The second gap of the optical superlattice cos 6x + cos 8x + 0.8 cos 10x

An atom on the infinite line has H = −d²/dx² + V with V = cos 6x + cos 8x + 0.8 cos 10x, of period π, in recoil units. Bound the gap between bands 2 and 3.

Bounds are rounded outwards (lower ones down, upper ones up). Percentages, and bounds on the gap for this V, come from the printed numbers.

V is even, so by Floquet theory gap n lies between the levels aₙ and bₙ that grow out of cos nx and sin nx. Here they are a₂ and b₂, of period π. Subdividing the period proves V ≥ v = −2.28, against −2.8 from the amplitudes alone.

a₂ is the second level among 1, cos 2x, cos 4x, …, where
V × 1 = cos 6x + cos 8x + 0.8 cos 10x
V cos 2x = 0.5 cos 4x + 0.5 cos 6x + 0.9 cos 8x + 0.5 cos 10x + 0.4 cos 12x
V cos 4x = 0.5 cos 2x + 0.5 cos 4x + 0.4 cos 6x + 0.5 cos 10x + 0.5 cos 12x + 0.4 cos 14x
V cos 6x = 0.5 + 0.5 cos 2x + 0.4 cos 4x + 0.5 cos 12x + 0.5 cos 14x + 0.4 cos 16x
V cos 8x = 0.5 + 0.9 cos 2x + 0.5 cos 14x + 0.5 cos 16x + 0.4 cos 18x
Twice the mean of f(H − E)g, for f and g up to cos 8x, is the matrix

  [−2E, 0, 0, 1, 1]
  [0, 4 − E, 0.5, 0.5, 0.9]
  [0, 0.5, 16.5 − E, 0.4, 0]
  [1, 0.5, 0.4, 36 − E, 0]
  [1, 0.9, 0, 0, 64 − E]

At E = 3.9594 its pivots in Gaussian elimination (exact in sign) are −7.92, 0.0406, 6.38, 20.8 and −0.126. As two are negative, min–max gives a₂ < 3.9594. On the omitted waves H − E ≥ q² + v − E, where q ≥ 10 is the wave number. So the Schur complement is at least the matrix minus Σ uuᵀ/(q² + v − E), with u each wave's column of couplings. For the lower bound take E = 3.9559:

omitted | u | denominator
cos 10x | (0.8, 0.5, 0.5, 0, 0) | 100 − 2.28 − 3.9559 = 93.7641
cos 12x | (0, 0.4, 0.5, 0.5, 0) | 144 − 2.28 − 3.9559 = 137.7641
cos 14x | (0, 0, 0.4, 0.5, 0.5) | 196 − 2.28 − 3.9559 = 189.7641
cos 16x | (0, 0, 0, 0.4, 0.5) | 256 − 2.28 − 3.9559 = 249.7641
cos 18x | (0, 0, 0, 0, 0.4) | 324 − 2.28 − 3.9559 = 317.7641

The entries that change are
(1, 1): −7.9118 − 0.64/93.7641 ≈ −7.9186256
(1, 2): 0 − 0.4/93.7641 ≈ −0.0042660
(1, 3): 0 − 0.4/93.7641 ≈ −0.0042660
(2, 2): 0.0441 − 0.25/93.7641 − 0.16/137.7641 ≈ 0.0402723
(2, 3): 0.5 − 0.25/93.7641 − 0.2/137.7641 ≈ 0.4958820
(2, 4): 0.5 − 0.2/137.7641 ≈ 0.4985482
(3, 3): 12.5441 − 0.25/93.7641 − 0.25/137.7641 − 0.16/189.7641 ≈ 12.5387759
(3, 4): 0.4 − 0.25/137.7641 − 0.2/189.7641 ≈ 0.3971314
(3, 5): 0 − 0.2/189.7641 ≈ −0.0010539
(4, 4): 32.0441 − 0.25/137.7641 − 0.25/189.7641 − 0.16/249.7641 ≈ 32.0403273
(4, 5): 0 − 0.25/189.7641 − 0.2/249.7641 ≈ −0.0021182
(5, 5): 60.0441 − 0.25/189.7641 − 0.25/249.7641 − 0.16/317.7641 ≈ 60.0412781

The pivots become −7.92, 0.0403, 6.43, 20.9 and 0.160. As only one is negative, a₂ ≥ 3.9559.

b₂ is the lowest level among sin 2x, sin 4x, sin 6x, …, where
V sin 2x = −0.5 sin 4x − 0.5 sin 6x + 0.1 sin 8x + 0.5 sin 10x + 0.4 sin 12x
V sin 4x = −0.5 sin 2x − 0.5 sin 4x − 0.4 sin 6x + 0.5 sin 10x + 0.5 sin 12x + 0.4 sin 14x
V sin 6x = −0.5 sin 2x − 0.4 sin 4x + 0.5 sin 12x + 0.5 sin 14x + 0.4 sin 16x
V sin 8x = 0.1 sin 2x + 0.5 sin 14x + 0.5 sin 16x + 0.4 sin 18x
V sin 10x = 0.5 sin 2x + 0.5 sin 4x + 0.5 sin 16x + 0.5 sin 18x + 0.4 sin 20x
Up to sin 10x the matrix is

  [4 − E, −0.5, −0.5, 0.1, 0.5]
  [−0.5, 15.5 − E, −0.4, 0, 0.5]
  [−0.5, −0.4, 36 − E, 0, 0]
  [0.1, 0, 0, 64 − E, 0]
  [0.5, 0.5, 0, 0, 100 − E]

At E = 3.967 its pivots are 0.0330, 3.96, 8.38, 56.7 and −1.37. As one is negative, b₂ < 3.967. For the lower bound take E = 3.9656:

omitted | u | denominator
sin 12x | (0.4, 0.5, 0.5, 0, 0) | 144 − 2.28 − 3.9656 = 137.7544
sin 14x | (0, 0.4, 0.5, 0.5, 0) | 196 − 2.28 − 3.9656 = 189.7544
sin 16x | (0, 0, 0.4, 0.5, 0.5) | 256 − 2.28 − 3.9656 = 249.7544
sin 18x | (0, 0, 0, 0.4, 0.5) | 324 − 2.28 − 3.9656 = 317.7544
sin 20x | (0, 0, 0, 0, 0.4) | 400 − 2.28 − 3.9656 = 393.7544

The entries that change are
(1, 1): 0.0344 − 0.16/137.7544 ≈ 0.03323851
(1, 2): −0.5 − 0.2/137.7544 ≈ −0.50145186
(1, 3): −0.5 − 0.2/137.7544 ≈ −0.50145186
(2, 2): 11.5344 − 0.25/137.7544 − 0.16/189.7544 ≈ 11.53174198
(2, 3): −0.4 − 0.25/137.7544 − 0.2/189.7544 ≈ −0.40286882
(2, 4): 0 − 0.2/189.7544 ≈ −0.00105399
(3, 3): 32.0344 − 0.25/137.7544 − 0.25/189.7544 − 0.16/249.7544 ≈ 32.03062705
(3, 4): 0 − 0.25/189.7544 − 0.2/249.7544 ≈ −0.00211828
(3, 5): 0 − 0.2/249.7544 ≈ −0.00080079
(4, 4): 60.0344 − 0.25/189.7544 − 0.25/249.7544 − 0.16/317.7544 ≈ 60.03157799
(4, 5): 0 − 0.25/249.7544 − 0.2/317.7544 ≈ −0.00163040
(5, 5): 96.0344 − 0.25/249.7544 − 0.25/317.7544 − 0.16/393.7544 ≈ 96.03220590

The pivots become 0.0332, 3.97, 8.46, 56.7 and 0.551. As none is negative, b₂ ≥ 3.9656.

So 0.0062 ≤ b₂ − a₂ ≤ 0.0111. With other numbers of waves in each sector:

waves | a₂ | b₂ | uncertainty/gap | time
2 | [3.948, 4.001] | [3.964, 3.979] | 706% | 2 ms
3 | [3.954, 3.981] | [3.9655, 3.9700] | 327% | 2 ms
4 | [3.955, 3.973] | [3.9655, 3.9698] | 232% | 2 ms
5 | [3.9559, 3.9594] | [3.9656, 3.9670] | 51% | 2 ms
6 | [3.9559, 3.9571] | [3.9656381, 3.9656416] | 12% | 2 ms
7 | [3.9560089, 3.9560153] | [3.96563814, 3.96563830] | 0.068% | 2 ms
8 | [3.9560090, 3.9560104] | [3.96563814, 3.96563826] | 0.016% | 2 ms
9 | [3.95600904, 3.95600938] | [3.96563814, 3.96563819] | 0.0041% | 2 ms
10 | [3.95600904, 3.95600908] | [3.96563814, 3.96563815] | 0.00052% | 2 ms

The gap therefore lies in [0.00962906, 0.00962911].

No sum of the steps 6, 8 and 10 takes wave number −2 to 2, so this gap opens only through scattering that includes a backward step.

Changing one amplitude:

amplitude of cos 10x | a₂ − b₂
−0.8 | [0.0141, 0.0142]
0 | [0.00223, 0.00224]
0.4 | [−0.00371, −0.00370]
0.8 | [−0.00963, −0.00962]
1.6 | [−0.0215, −0.0214]
2.4 | [−0.0333, −0.0332]

The change of sign proves that gap 2 closes for some amplitude between 0 and 0.4.